Choosing moments to bound the energy of a ring of 7 sites with bonds to first and second neighbours in the Hubbard model

The seven sites have one orbital each, and the 14 bonds are 1–2–…–7, 1–3, 1–6, 1–7, 2–4, 2–7, 3–5, 4–6 and 5–7. The Hamiltonian is H = −t Σ hᵢⱼ + U Σ nᵢ↑nᵢ↓, where hᵢⱼ = Σσ (c†ᵢσ cⱼσ + h.c.) hops along a bond. Here t = 1 and U = 4, so energies are in units of t.

E₀ is the lowest energy of this finite lattice model with seven electrons. Which of 11 families of constraints raise a lower bound on it most cheaply?

Bounds are rounded outwards (lower ones down, upper ones up), and in the table of candidates, shares between 1.5% and 2% are rounded down. Unless stated otherwise, gaps and percentages come from the printed numbers.

The one-electron levels are −4, −0.802 (twice), 0.555 (twice) and 2.247 (twice), so seven free electrons leave an open shell, with one in the two orbitals at 0.555, at a total of −10.65. With the interaction, the best determinant found gives E₀ ≤ −4.2022, and a Lanczos vector of spin 1/2 over 1225 determinants gives E₀ ≤ −5.2550. Their difference, 1.0528, serves as the correlation energy.

A ground state chosen with total Sᶻ = ½ makes the matrix ⟨A†B⟩ positive semidefinite for A, B in any list of operators, and has ⟨A†(Σnᵢ − 7)⟩ = ⟨A†(Sᶻ − ½)⟩ = 0, so the least ⟨H⟩ under these conditions is a lower bound. The first list has 1, cᵢσ, nᵢ, nᵢ↑nᵢ↓, cᵢ↑cᵢ↓, the spins Sᵢ and their adjoints. Averaging over the 14 permutations of the sites that preserve H leaves 33 unknown moments, and the bound is −10.6528, which up to rounding is no better than dropping the interaction. No state has the optimal moments found. They make site 1 empty, single and double with probabilities p₀ = 0.000, p₁ = 1.000 and p₂ = 0.000, for which Cauchy–Schwarz limits √(⟨h₁₂⟩² + ⟨h₁₃⟩² + ⟨h₁₆⟩² + ⟨h₁₇⟩²) to √(8p₁)(√p₀ + √p₂) = 0.00, yet they have √(1.027² + 0.495² + 0.495² + 1.027²) = 1.61.

At site 1 the equations of motion are
  [c₁↑, H] = −c₂↑ − c₃↑ − c₆↑ − c₇↑ + 4n₁↓c₁↑,
  [n₁↓c₁↑, H] = 4n₁↓c₁↑ − (n₁↓c₂↑ − S⁻₁c₂↓ + c†₂↓c₁↑c₁↓) − (n₁↓c₃↑ − S⁻₁c₃↓ + c†₃↓c₁↑c₁↓) − (n₁↓c₆↑ − S⁻₁c₆↓ + c†₆↓c₁↑c₁↓) − (n₁↓c₇↑ − S⁻₁c₇↓ + c†₇↓c₁↑c₁↓).
They suggest some of these 11 candidates, each taken together with adjoints, spin-rotated images and i ↔ j:
- Hubbard operators: nᵢ↓cᵢ↑ on the 7 sites
- spin-flip hops: c†ᵢ↑cⱼ↓ on the 14 bonds
- singlet pairs: cᵢ↑cⱼ↓ − cᵢ↓cⱼ↑ on the 14 bonds
- spin-dressed electrons: Sᶻᵢcⱼ↑ + S⁻ᵢcⱼ↓ on the 14 bonds
- pair-dressed holes: c†ⱼ↓cᵢ↑cᵢ↓ on the 14 bonds
- spin twists: Sᵢ×Sⱼ on the 14 bonds
- distant hops: c†ᵢσ cₖσ′ on the 7 pairs i, k two bonds apart
- distant pairs: cᵢσ cₖσ′ on the 7 pairs i, k two bonds apart
- two-site density matrices: ρ ⪰ 0 on the 14 bonds
- three-site density matrices: ρ ⪰ 0 on the 28 connected triples
- stationarity conditions: ⟨[H, A†B]⟩ = 0, true of any eigenstate, for A and B of the form cᵢ↑ or nᵢ↓cᵢ↑

Each round tries every candidate left. The table gives the share of the remaining gap that it closes, and in brackets the moments that it adds. Of those that close at least 2% and a third of the round's largest share, the best per added moment is kept. A row ends when its family is kept. We stop after six rounds. Figures for sets whose bounds aren't printed use unrounded values.

candidate | round 1 | round 2 | round 3 | round 4 | round 5 | round 6
Hubbard operators | 74% (12)
spin-flip hops | 7% (76) | 0% (72) | 1% (59) | 1% (45) | 0.3% (45) | 1% (31)
singlet pairs | 51% (18) | 0% (16) | 0% (16) | 13% (7)
spin-dressed electrons | 0% (93) | 54% (102)
pair-dressed holes | 35% (78) | 5% (94) | 15% (150)
spin twists | 0% (27) | 0% (27) | <0.1% (23) | 0.1% (23) | 0% (23) | <0.1% (23)
distant hops | 17% (49) | 0% (47) | 4% (36) | 8% (32) | 2% (28) | 1.7% (20)
distant pairs | 15% (22) | 0% (20) | 1.8% (20) | 6% (15) | 3% (29)
two-site density matrices | 40% (8) | 3% (0) | 0% (0) | 0.1% (0) | 0.4% (0) | 0.2% (0)
three-site density matrices | 65% (369) | 35% (357) | 12% (295) | 17% (237) | 8% (237) | 11% (231)
stationarity conditions | 0% (6) | 0% (6) | 0% (6) | 3% (2) | 1% (2) | 5% (0)

round | added | moments | largest block | seconds for the kept set | E₀ ≥ | gap/correlation energy
1 | Hubbard operators | 45 | 11 | 0.04 | −6.6703 | 134%
2 | spin-dressed electrons | 147 | 22 | 0.2 | −5.9036 | 62%
3 | pair-dressed holes | 297 | 36 | 0.4 | −5.8073 | 52%
4 | singlet pairs | 304 | 36 | 0.5 | −5.7328 | 45%
5 | distant pairs | 333 | 36 | 0.4 | −5.7197 | 44%
6 | stationarity conditions | 333 | 36 | 0.6 | −5.6951 | 42%

The spin-dressed electrons work together with the Hubbard operators: they raise the bound by under 0.001 in round 1, but by 0.7667 in round 2. Once the Hubbard operators are in, the gain from three-site density matrices falls from 3.507 to 0.496. Leaving one family out of the final set multiplies its gap by 1.81 (Hubbard operators), 1.86 (spin-dressed electrons), 1.40 (pair-dressed holes), 1.15 (singlet pairs), 1.07 (distant pairs) and 1.06 (stationarity conditions).

Here are some uncertified moments of the optima found, beside the symmetry-averaged trial state's. Spin correlations are left out where the energy needn't fix them yet.

moment | round 1 | round 2 | round 6 | trial state
⟨n₁↑n₁↓⟩ | 0.094 | 0.115 | 0.122 | 0.139
⟨h₁₂⟩ | 0.764 | 0.752 | 0.775 | 0.844
⟨h₁₃⟩ | 0.563 | 0.552 | 0.526 | 0.462
⟨S₁·S₂⟩ | – | −0.150 | −0.160 | −0.158
⟨S₁·S₃⟩ | – | −0.124 | −0.080 | −0.025

The mean occupations per one-electron orbital, each rounded on its own, are:

level | round 1 | round 2 | round 6 | trial state
−4.000 | 1.975 | 1.929 | 1.932 | 1.912
−0.802 | 1.669 | 1.684 | 1.699 | 1.778
0.555 | 0.741 | 0.751 | 0.711 | 0.615
2.247 | 0.103 | 0.101 | 0.123 | 0.151

With the multipliers checked in interval arithmetic, the families kept give −5.6951 ≤ E₀ ≤ −5.2550. For other values of U, here is the bracket with the first list and Hubbard operators, and the share of it that one more family closes.

U | −8 | −2 | 1 | 2 | 8 | 16
E₀ ≤ | −29.241 | −14.443 | −9.029 | −7.586 | −2.926 | −1.634
E₀ ≥ | −31.146 | −15.058 | −9.291 | −8.248 | −4.721 | −2.848
spin-flip hops | 0% | 0% | 0% | 0% | 0% | 0%
singlet pairs | 0% | 0% | 0% | 0% | 0% | 0%
spin-dressed electrons | 6% | 28% | 66% | 60% | 59% | 74%
pair-dressed holes | 19% | 31% | 32% | 12% | 3% | 3%
spin twists | 0% | 0% | 0% | 0% | 0% | 0%
distant hops | 0% | 0% | 0% | 0% | 0% | 0%
distant pairs | 0% | 0% | 0% | 0% | 0% | 0%
two-site density matrices | 3% | 4% | 6% | 6% | 4% | 6%
three-site density matrices | 37% | 44% | 44% | 43% | 34% | 42%
stationarity conditions | 0% | 0% | 0% | 0% | 0% | 0%